Foreseeing from small pieces where a 2-RDM bound needs help: 8 electrons in 8 orbitals of the molecule C=BN with its B–N bond stretched to 1.75 Å

The molecule CH₄BN (SMILES C=BN), with its B–N bond stretched from 1.36 to 1.75 Å. Its heavy atoms lie along z. Bond lengths in Å: C–B 1.39; C–H4 1.08. We keep 8 electrons in 8 localized RHF/cc-pVDZ orbitals, and freeze the other 14. Filled in the mean field: 1 = σ(C–H4), 2 = σ(B–N), 3 = py(N), 4 = πx(C–B). Empty: 5 = py(B), 6 = πx*(C–B), 7 = σ*(B–N), 8 = σ*(C–H4).

H = Σ h_pq E_pq + ½ Σ (pq|rs)(E_pq E_rs − δ_qr E_ps), where E_pq = a_p†a_q + b_p†b_q, and a and b annihilate up and down electrons. Our bounds are for this finite model, defined by these rounded integrals, with h_pq = h_qp, (pq|rs) = (qp|rs) = (rs|pq) and all others zero. Repulsion integrals under 8 were replaced by their mean field. All energies are in millihartree.
h11 = −2762, h22 = −3247, h33 = −2691, h44 = −2435, h55 = −2340, h66 = −2271, h77 = −2539, h88 = −1864, h12 = 11, h13 = −5, h15 = 4, h17 = 2, h18 = −205, h27 = 169, h35 = 63, h46 = −11, h58 = 61, h78 = 10
(11|11) = 681, (11|22) = 184, (11|33) = 153, (11|44) = 384, (11|55) = 269, (11|66) = 367, (11|77) = 206, (11|88) = 635, (22|22) = 662, (22|33) = 519, (22|44) = 262, (22|55) = 392, (22|66) = 323, (22|77) = 595, (22|88) = 181, (33|33) = 591, (33|44) = 202, (33|55) = 312, (33|66) = 240, (33|77) = 472, (33|88) = 151, (44|44) = 430, (44|55) = 345, (44|66) = 420, (44|77) = 296, (44|88) = 381, (55|55) = 467, (55|66) = 386, (55|77) = 430, (55|88) = 265, (66|66) = 448, (66|77) = 360, (66|88) = 366, (77|77) = 590, (77|88) = 203, (88|88) = 646
(14|14) = 21, (15|15) = 16, (16|16) = 20, (18|18) = 151, (23|23) = 55, (25|25) = 20, (26|26) = 16, (27|27) = 154, (35|35) = 45, (37|37) = 23, (45|45) = 10, (46|46) = 114, (47|47) = 10, (48|48) = 14, (56|56) = 16, (57|57) = 41, (67|67) = 30, (68|68) = 16
(11|13) = 13, (11|15) = 66, (11|17) = 15, (11|27) = 30, (11|35) = 25, (11|46) = 114, (11|58) = 10, (22|15) = −21, (22|17) = −9, (22|18) = 20, (22|27) = −91, (22|35) = −41, (22|46) = −78, (33|15) = −14, (33|18) = 13, (33|27) = −131, (33|35) = −97, (33|46) = −48, (44|18) = 76, (44|27) = 52, (44|35) = 33, (44|46) = 44, (44|58) = 12, (55|15) = −26, (55|18) = 39, (55|27) = 59, (55|35) = 35, (55|46) = −62, (66|18) = 78, (66|27) = 64, (66|35) = 34, (66|46) = 11, (66|58) = 14, (77|15) = −24, (77|17) = −8, (77|18) = 26, (77|27) = −42, (77|35) = −23, (77|46) = −86, (88|13) = 12, (88|15) = 60, (88|17) = 14, (88|27) = 29, (88|35) = 25, (88|46) = 116, (88|58) = 9
(14|16) = 19, (14|48) = 14, (14|68) = 15, (15|46) = 27, (16|48) = 14, (16|68) = 16, (18|46) = 38, (18|58) = 24, (23|37) = −21, (23|57) = 28, (24|26) = −9, (24|67) = −13, (25|37) = 14, (25|57) = 23, (26|47) = −12, (26|67) = 21, (27|35) = 64, (27|46) = −20, (45|56) = −10, (46|58) = 8, (47|67) = −16, (48|68) = 14

We want to raise a lower bound on the energy E of the lowest singlet. In a large molecule, trying every condition would be too slow. Can small pieces of it, as in the method of increments, tell us which to add? The variational 2-RDM (two-electron reduced density matrix) lower bound, or bootstrap, is a semidefinite program. Its unknowns are the one- and two-body moments (expectation values), and it minimizes ⟨H⟩ under conditions that the true state meets. The moments that it finds, the minimizer, need not be those of any state. They can be taken real, and averaged over spin rotations and the changes of orbitals' signs that leave H unchanged. We start with the sum rules ⟨N⟩ = 8, ⟨E_pq N⟩ = 8⟨E_pq⟩ and ⟨S²⟩ = 0, and with ⟨O†O⟩ ≥ 0 for every O that removes two electrons (the P condition), adds two (Q) or moves one (G). At each step we try several further conditions, and keep the cheapest that gains at least nine tenths as much as the best.

For orbital 1, say, α1 = a1†a1, β1 = b1†b1, α1′ = 1 − α1, n1 = E11, m1 = 2 − n1, S1 is its spin, and z1 and s1 project on zero and single occupation. A configuration lists the number of electrons in each orbital. The upper bound comes from a truncated configuration-interaction (CI) trial state, here CISDT (up to three electrons moved from 22220000), at −13308.001. Its main configurations, with their weights rounded down, are 22220000 93.9%, 22200200 2.3%, 20220020 0.89%, 21121010 0.86%, 02220002 0.65%, 22121000 0.46%. We build several such states with the help of full CI, which is affordable here, and pick one with a small error. Full CI also guides the search, by showing how much is left to gain. Numbers are computed in floating point unless they are called proved. Proved bounds are rounded outwards. Unproved energies and gains can be off by 1 in their last digit, as we round them so that they add up. Working uses the printed numbers, an expectation value given without working uses the unrounded moments, and a 0 may be a small number rounded.

We group each empty orbital with the filled one with which it has the largest exchange integral (pq|pq), which gives {1,8}, {2,7}, {3,5} and {4,6}. A piece is a few of these groups, with the other orbitals frozen at their mean-field occupations. P, Q and G are exact for two electrons or two holes, so the error starts with pairs of groups. We compare them with the lowest singlet of each such piece that has two to four empty orbitals.
piece | filled orbitals | largest integral that excites both | gap
{1,2,7,8} | σ(C–H4) and σ(B–N) | none | 0.005
{1,3,5,8} | σ(C–H4) and py(N) | none | 0.062
{1,4,6,8} | σ(C–H4) and πx(C–B) | (18|46) = 38 | 1.342
{2,3,5,7} | σ(B–N) and py(N) | (27|35) = 64 | 0.509
{2,4,6,7} | σ(B–N) and πx(C–B) | (27|46) = −20 | 1.352
{3,4,5,6} | py(N) and πx(C–B) | none | 0.013
If these errors simply added, the whole bound's would be 3.283.

Step 1. P, Q and G give −13319.174, which leaves a gap of 11.173. We show a few of the moments, rounded, in units of 10⁻⁴. We mostly pick ones that differ a lot from the trial state's, or that a test below depends on.
moment | meaning | trial state | minimizer
z1 | σ(C–H4) empty | 69 | 96
m2m4 | holes in σ(B–N) times holes in πx(C–B) | 12 | 331
m2n6 | holes in σ(B–N) times electrons in πx*(C–B) | 14 | 317
m2n7 | holes in σ(B–N) times electrons in σ*(B–N) | 462 | 594
m3n7 | holes in py(N) times electrons in σ*(B–N) | 107 | 197
S1·S5 | spin correlation of σ(C–H4) and py(B) | −12 | −26
E51E64 | electrons from σ(C–H4) to py(B) and from πx(C–B) to πx*(C–B) | −758 | −1706
Against the trial state, the minimizer changes the terms of H that move no electrons by +18.52. Among the others, it saves most on moving two electrons from σ(C–H4) and πx(C–B) to py(B) and πx*(C–B) (−5.12), then two electrons from σ(B–N) and py(N) to py(B) and σ*(B–N) (−4.80), then a pair from σ(C–H4) to σ*(C–H4) (−4.18).
With K = n5 + n6 + n7 + n8 electrons excited, ⟨K(K − 1)⟩/⟨K⟩ would be 1 for double excitations alone. It is 0.97 in the trial state and 2.34 in the minimizer, whose excitations come in larger bunches.

To find the numbered tests, we scan thousands of simple inequalities at the minimizer, and pick a few that it breaks, favouring short ones with a large estimated gain.

(1) The spin of σ(C–H4) can't pair fully with πx(C–B) and py(B) at once. They have spin j ≤ 1, and its product with a spin ½ is at least −(j + 1)/2. So S1·(S4 + S5) ≥ −s1.
⟨s1 + S1·S4 + S1·S5⟩ = 20 + (−16) + (−26) = −22, which is impossible. The trial state gives 11.

(2) X = α2′ + α3′ − α7 takes integer values, so X(X − 1) ≥ 0.
⟨½X(X − 1)⟩ = ⟨α7 + α2′α3′ − α2′α7 − α3′α7⟩ = 178 + 23 − 172 − 38 = −9, which is impossible. The trial state gives 3.5.

Erdahl's T1 condition is ⟨O†O + OO†⟩ ≥ 0 for any sum O of products of three annihilators. The three-body terms cancel. T2 is like T1, but for products of a creator followed by two annihilators. Braces limit O to some orbitals. Doublet or quartet limits O to that spin.
A condition's cost is its number of Lagrange multipliers: one for an equation or inequality, and r(r + 1)/2 for each spin block with r rows, which makes 6304 for P, Q and G. Its gain is the rise in the bound when we add it and solve again. Its gain in its piece is defined in the same way, for the piece made of its own orbitals, with the conditions kept so far that lie there.
condition | cost | gain in its piece | gain
T1 on {1,2,7,8} | 220 | 0.003 | 0.084
T1 on {1,3,5,8} | 220 | 0.061 | 0.814
T1 on {1,4,6,8} | 220 | 1.301 | 1.031
T1 on {2,4,6,7} | 220 | 1.329 | 1.413
quartet T2 on {2,3,5,7} | 300 | 0.215 | 0.580
quartet T2 on {3,4,5,6} | 300 | 0.012 | 0.164
We keep T1 on {2,4,6,7}, and the gap falls to 9.760.

Step 2.
moment | meaning | trial state | minimizer
z1 | σ(C–H4) empty | 69 | 96
m3m4 | holes in py(N) times holes in πx(C–B) | 2 | 265
m3n6 | holes in py(N) times electrons in πx*(C–B) | 2 | 267
m4n8 | holes in πx(C–B) times electrons in σ*(C–H4) | 19 | 224
E51E64 | electrons from σ(C–H4) to py(B) and from πx(C–B) to πx*(C–B) | −758 | −1671
⟨K(K − 1)⟩/⟨K⟩ is 2.05, against 0.97 in the trial state.

The negative eigenvalues of the whole T1 matrix, over spin orbitals, add up to −2740 in those units, with most weight on products of the orbitals 148 (11%), 367 (8%), 245 (7%) and 356 (6%). Those of T2 add up to −13016, led by 6†18 (2%), 6†25 (2%), 7†45 (2%) and 4†36 (2%).

(3) This tests the amplitude for moving two electrons from σ(C–H4) and πx(C–B) to py(B) and πx*(C–B) with the T1 operators u = a1b4a8, v = a1b1a6 and w = a5b6a8, writing (u,v) for ⟨u†v + vu†⟩.
(u,u) = ⟨α1β4α8 + α1′β4′α8′⟩ = ⟨α8 + α1′β4′ − α1′α8 − β4′α8⟩ = 100 + 46 − 97 − 60 = −11, which is already impossible
(v,v) = ⟨α1β1α6 + α1′β1′α6′⟩ = ⟨α6 + α1′β1′ − α1′α6 − β1′α6⟩ = 328 + 96 − 34 − 37 = 353
(w,w) = ⟨α5β6α8 + α5′β6′α8′⟩ = ⟨1 − α5 − β6 − α8 + α5β6 + α5α8 + β6α8⟩ = 10000 − 150 − 328 − 100 + 44 + 60 + 56 = 9582
(u,v) = ⟨a8†b4†b1a6⟩ = −71
(u,w) = ⟨a5†b6†b4a1⟩ = −424
(v,w) = 0
For O = 20u + 4v + w, (O,O) = 400(−11) + 16(353) + 9582 + 160(−71) + 40(−424) + 8(0) = −17490, which is impossible. The trial state gives 5077.

(4) W = 2 S1·S5 + S1·S4 vanishes unless σ(C–H4) has an unpaired electron. If only orbital 5 has one too, W ≥ −3/2, and if only 4 has, W ≥ −¾. If both have, W is ¾ in the quartet and −¾ ± ½√3 in the doublets. So, rounding down, W ≥ −(13/8) s1.
⟨(13/8) s1 + 2 S1·S5 + S1·S4⟩ = (13/8)(22) + 2(−25) + (−18) ≈ −32, which is impossible. The trial state gives 19.8.

T2′ extends T2 by letting each of its two squares add its own single annihilators, on any of the same orbitals, to O. We can ask that a few orbitals have a positive reduced density matrix, with only the electron numbers and spins that the other orbitals can complete. Its higher moments are new unknowns, shared with any other condition on those orbitals.
condition | cost | gain in its piece | gain
T1 on {1,4,6,8} | 220 | 1.301 | 1.078
T1 on {3,4,5,6} | 220 | 0.012 | 0.322
quartet T2 on {1,4,6,8} | 300 | 1.301 | 0.990
density matrix of {1,3,5,8} | 945 | 0.062 | 1.765
density matrix of {2,3,5,7} | 945 | 0.509 | 1.027
T1 on {2,3,4,5,6,7} | 2695 | 1.429 | 1.646
T2′ on {1,2,7,8} | 2928 | 0.005 | 0.129
T2′ on {2,4,6,7} | 2928 | 0.021 | 0.460
We keep the density matrix of {1,3,5,8}, and the gap falls to 7.995.

Step 3.
moment | meaning | trial state | minimizer
m1n8 | holes in σ(C–H4) times electrons in σ*(C–H4) | 282 | 368
m3m4 | holes in py(N) times holes in πx(C–B) | 2 | 309
m3n6 | holes in py(N) times electrons in πx*(C–B) | 2 | 304
m4n8 | holes in πx(C–B) times electrons in σ*(C–H4) | 19 | 201
E64² | a pair from πx(C–B) to πx*(C–B) | −2950 | −3258
⟨K(K − 1)⟩/⟨K⟩ is 1.81, against 0.97 in the trial state.

(5) X = α1′ + α4′ − β8 takes integer values, so X(X − 1) ≥ 0.
⟨½X(X − 1)⟩ = ⟨β8 + α1′α4′ − α1′β8 − α4′β8⟩ = 99 + 17 − 91 − 55 = −30, which is impossible. The trial state gives 6.2.

From here on, if no candidate gains much, we also try T2′ on one or two pieces of three groups, which we pick by an estimate on the whole molecule.
condition | cost | gain in its piece | gain
T1 on {1,3,5,8} | 220 | 0.000 | 0.000
T1 on {3,4,5,6} | 220 | 0.012 | 0.403
T1 on {1,3,4,5,6,8} | 2695 | 1.630 | 2.186
T1 on {2,3,4,5,6,7} | 2695 | 1.429 | 1.657
T2′ on {1,2,7,8} | 2928 | 0.005 | 0.190
T2′ on {1,4,6,8} | 2928 | 1.337 | 0.852
T2′ on {2,3,5,7} | 2928 | 0.505 | 0.645
quartet T2 on {1,2,4,6,7,8} | 4095 | 1.386 | 1.512
We keep T1 on {1,3,4,5,6,8}, and the gap falls to 5.809.

Step 4.
moment | meaning | trial state | minimizer
m1n7 | holes in σ(C–H4) times electrons in σ*(B–N) | 0 | 133
m2n7 | holes in σ(B–N) times electrons in σ*(B–N) | 462 | 550
m3n7 | holes in py(N) times electrons in σ*(B–N) | 107 | 169
m4n5 | holes in πx(C–B) times electrons in py(B) | 23 | 173
E64² | a pair from πx(C–B) to πx*(C–B) | −2950 | −3229
Against the trial state, the minimizer changes the terms of H that move no electrons by +13.18. Among the others, it saves most on moving a pair from πx(C–B) to πx*(C–B) (−3.18), then two electrons from σ(B–N) and py(N) to py(B) and σ*(B–N) (−2.95), then a pair from σ(B–N) to σ*(B–N) (−2.35).
⟨K(K − 1)⟩/⟨K⟩ is 1.54, against 0.97 in the trial state.

The negative eigenvalues of T1 add up to −846, led by 245 (7%), 237 (7%), 367 (6%) and 146 (5%). Those of T2 add up to −4264, led by 6†46 (3%), 2†27 (3%), 7†27 (3%) and 7†45 (2%).

(6) This tests the amplitude for moving two electrons from πx(C–B) and πx*(C–B) to σ(B–N) and σ*(B–N) with the T1 operators u = a2b3a7, v = b3a4a6 and w = b2a3a7.
(u,u) = ⟨α2β3α7 + α2′β3′α7′⟩ = ⟨α7 + α2′β3′ − α2′α7 − β3′α7⟩ = 172 + 44 − 159 − 51 = 6
(v,v) = ⟨β3α4α6 + β3′α4′α6′⟩ = ⟨α6 + β3′α4′ − β3′α6 − α4′α6⟩ = 306 + 30 − 31 − 298 = 7
(w,w) = ⟨β2α3α7 + β2′α3′α7′⟩ = ⟨α7 + β2′α3′ − β2′α7 − α3′α7⟩ = 172 + 44 − 116 − 33 = 67
(u,v) = ⟨−a2†a7†a6a4⟩ = −7
(u,w) = ⟨−a2†b3†b2a3⟩ = −28
(v,w) = 0
For O = 6u + 3v + 2w, (O,O) = 36(6) + 9(7) + 4(67) + 36(−7) + 24(−28) + 12(0) = −377, which is impossible. The trial state gives 142.

condition | cost | gain in its piece | gain
T1 on {1,2,7,8} | 220 | 0.003 | 0.044
T1 on {2,3,5,7} | 220 | 0.215 | 0.325
T1 on {3,4,5,6} | 220 | 0.012 | 0.000
quartet T2 on {1,3,5,8} | 300 | 0.000 | 0.000
density matrix of {2,4,6,7} | 945 | 0.023 | 0.408
T1 on {2,3,4,5,6,7} | 2695 | 1.429 | 0.916
T2′ on {1,4,6,8} | 2928 | 1.337 | 0.000
quartet T2 on {2,3,4,5,6,7} | 4095 | 1.405 | 0.955
T2′ on {1,2,3,5,7,8} | 30201 | 0.661 | 1.270
T2′ on {1,3,4,5,6,8} | 30201 | 0.287 | 0.713
The last addition has cut the gain of T1 on {3,4,5,6} from 0.403 to 0.000. We keep T2′ on {1,2,3,5,7,8}, and the gap falls to 4.539.

Step 5.
moment | meaning | trial state | minimizer
m4 | holes in πx(C–B) | 513 | 615
m3n6 | holes in py(N) times electrons in πx*(C–B) | 2 | 98
m4n6 | holes in πx(C–B) times electrons in πx*(C–B) | 972 | 1155
E64² | a pair from πx(C–B) to πx*(C–B) | −2950 | −3232
E72E53 | electrons from σ(B–N) to σ*(B–N) and from py(N) to py(B) | −1698 | −1888
⟨K(K − 1)⟩/⟨K⟩ is 1.27, against 0.97 in the trial state.

(7) This tests the amplitude for moving two electrons from πx(C–B) and πx*(C–B) to σ(B–N) and σ*(B–N) with the T1 operators u = a2a3a7, v = a3a4a6 and w = a1a3a8.
(u,u) = ⟨α2α3α7 + α2′α3′α7′⟩ = ⟨α7 + α2′α3′ − α2′α7 − α3′α7⟩ = 166 + 17 − 153 − 28 = 2
(v,v) = ⟨α3α4α6 + α3′α4′α6′⟩ = ⟨α6 + α3′α4′ − α3′α6 − α4′α6⟩ = 302 + 21 − 23 − 294 = 6
(w,w) = ⟨α1α3α8 + α1′α3′α8′⟩ = ⟨α8 + α1′α3′ − α1′α8 − α3′α8⟩ = 91 + 4 − 83 − 7 = 5
(u,v) = ⟨−a2†a7†a6a4⟩ = −7
(u,w) = ⟨a1†a8†a7a2⟩ = 0
(v,w) = ⟨−a1†a8†a6a4⟩ = 4
For O = 2u + 2v − w, (O,O) = 4(2) + 4(6) + 5 + 8(−7) − 4(0) − 4(4) = −35, which is impossible. The trial state gives 20.8.

condition | cost | gain in its piece | gain
T1 on {1,3,5,8} | 220 | 0.000 | 0.000
T1 on {1,4,6,8} | 220 | 1.301 | 0.000
quartet T2 on {1,2,7,8} | 300 | 0.003 | 0.000
density matrix of {2,3,5,7} | 945 | 0.509 | 0.094
density matrix of {2,4,6,7} | 945 | 0.023 | 0.403
density matrix of {3,4,5,6} | 945 | 0.013 | 0.047
quartet T2 on {2,3,4,5,6,7} | 4095 | 1.405 | 0.377
T2′ on {1,2,4,6,7,8} | 30201 | 1.554 | 0.487
T2′ on {1,3,4,5,6,8} | 30201 | 0.287 | 0.433
We keep T2′ on {1,2,4,6,7,8}, and the gap falls to 4.052.

At three of the five steps, a condition with the largest gain in its piece also gained most in the whole. These five additions cost 64262. Leaving out each addition in turn would lose 0.000, 0.037, 0.622, 1.078 and 0.487. So T1 on {2,4,6,7} could now be dropped. For comparison, P, Q and G would leave 4.390 with all of T1 at a cost of 15792, or 2.746 with all of T2′ at a cost of 164856.

For the conditions that we kept, the Lagrange multipliers write H as a constant plus terms with nonnegative expectation values (a sum-of-squares certificate, too long to print). Rounding them and the trial state, checking in exact arithmetic and rounding the result outwards proves −13312.053 ≤ E ≤ −13308.000.
Evaluating the certificate in the trial state shows where the remaining gap is, rounded so as to add up: 0.278 in P, 0.299 in Q, 2.234 in G, 0.137 in the density matrix of {1,3,5,8}, 0.220 in T1 on {1,3,4,5,6,8}, 0.559 in T2′ on {1,2,3,5,7,8} and 0.325 in T2′ on {1,2,4,6,7,8}. The other condition has under 0.001. Full CI gives −13310.534, so 2.533 of the gap is the trial state's own error.